The band edge of a layered potential

(a) A particle on the line has H = −d²/dx² + V (ħ²/2m = 1). V is periodic, and each period has layers of widths w = (1/4, 1/2) and heights h = (0, 6). Enclose the bottom E₀ of the spectrum.
(b) As in (a), with h = (0, 10).
(c) As in (a), with h = (0, 16).

Bounds are rounded outwards (lower ones down, upper ones up), the free gap is rounded down, and the rank-one test's sum is rounded up. Percentages come from the rounded numbers as printed.

(a) The bottom belongs to a periodic function, and H ≥ V + W′ − W² for any W. The mean of V is μ = 3/(3/4) = 4, an upper bound. With W′ = μ − V, W passes the interfaces at 0, 1, 0 plus a constant, so centring it gives E₀ ≥ 4 − (1/2)² = 15/4 = 3.75.

On one period −d²/dx² ≥ Δ(1 − |1⟩⟨1|), with Δ ≤ 4π²/(Σw)², the free gap, and |1⟩ the normalized constant. By Cauchy–Schwarz, H ≥ E if E < Δ and Σw/(h + Δ − E) ≤ Σw/Δ. Here 64π²/9 > 69 = Δ, and E = 31/8 passes the rank-one test: 2/521 + 4/569 ≤ 0.01086865 ≤ 1/92. So E₀ ≥ 31/8 = 3.875.

For an upper bound let g be periodic with mean zero and g″ = V − μ, so that ∫Vg = −∫g′². At depth t in each layer, the first-order correction is
  g = 1/48 + t/2 − 2t²: ∫g′² = 1/48, ∫g² = 7/15360
  g = 1/48 − t/2 + t²: ∫g′² = 1/24, ∫g² = 1/2560
In all ∫g′² = 1/16, ∫g² = 13/15360 and ∫(V − μ)g² = −1/960. So 1 + g gives E₀ ≤ 4 + (−1/16 − 1/960)/(3/4 + 13/15360) = 45156/11533 < 3.91538.

So 3.87500 ≤ E₀ ≤ 3.91538, a gap of 48% of the depth below V's mean (0.0847). Numerically (uncertified) E₀ ≈ 3.915348. On the same scale the lower bounds 3.75000 and 3.87500 miss it by 195% and 48%, and the upper bounds 4.00000 and 3.91538 by 100% and 0.038%.

(b) The mean of V is μ = 5/(3/4) = 20/3, an upper bound. With W′ = μ − V, W passes the interfaces at 0, 5/3, 0 plus a constant, so centring it gives E₀ ≥ 20/3 − (5/6)² = 215/36 > 5.9722.

Here 64π²/9 > 69 = Δ, and E = 101/16 passes the rank-one test: 4/1003 + 8/1163 ≤ 0.0108668 ≤ 1/92. So E₀ ≥ 101/16 = 6.3125.

At depth t in each layer, the first-order correction is
  g = 5/144 + 5t/6 − 10t²/3: ∫g′² = 25/432, ∫g² = 35/27648
  g = 5/144 − 5t/6 + 5t²/3: ∫g′² = 25/216, ∫g² = 5/4608
In all ∫g′² = 25/144, ∫g² = 65/27648 and ∫(V − μ)g² = −25/5184. So 1 + g gives E₀ ≤ 20/3 + (−25/144 − 25/5184)/(3/4 + 65/27648) < 6.4295.

So 6.3125 ≤ E₀ ≤ 6.4295, a gap of 49% of the depth below V's mean (0.237). Numerically (uncertified) E₀ ≈ 6.42931. On the same scale the lower bounds 5.9722 and 6.3125 miss it by 193% and 49%, and the upper bounds 6.6667 and 6.4295 by 100% and 0.080%.

(c) The mean of V is μ = 8/(3/4) = 32/3, an upper bound. With W′ = μ − V, W passes the interfaces at 0, 8/3, 0 plus a constant, so centring it gives E₀ ≥ 32/3 − (4/3)² = 80/9 > 8.8888.

Here 64π²/9 > 69 = Δ, and E = 39/4 passes the rank-one test: 1/237 + 2/301 ≤ 0.010864 ≤ 1/92. So E₀ ≥ 39/4 = 9.75.

At depth t in each layer, the first-order correction is
  g = 1/18 + 4t/3 − 16t²/3: ∫g′² = 4/27, ∫g² = 7/2160
  g = 1/18 − 4t/3 + 8t²/3: ∫g′² = 8/27, ∫g² = 1/360
In all ∫g′² = 4/9, ∫g² = 13/2160 and ∫(V − μ)g² = −8/405. So 1 + g gives E₀ ≤ 32/3 + (−4/9 − 8/405)/(3/4 + 13/2160) = 16416/1633 < 10.0527.

So 9.7500 ≤ E₀ ≤ 10.0527, a gap of 49% of the depth below V's mean (0.615). Numerically (uncertified) E₀ ≈ 10.05158. On the same scale the lower bounds 8.8888 and 9.7500 miss it by 189% and 49%, and the upper bounds 10.6667 and 10.0527 by 100% and 0.18%.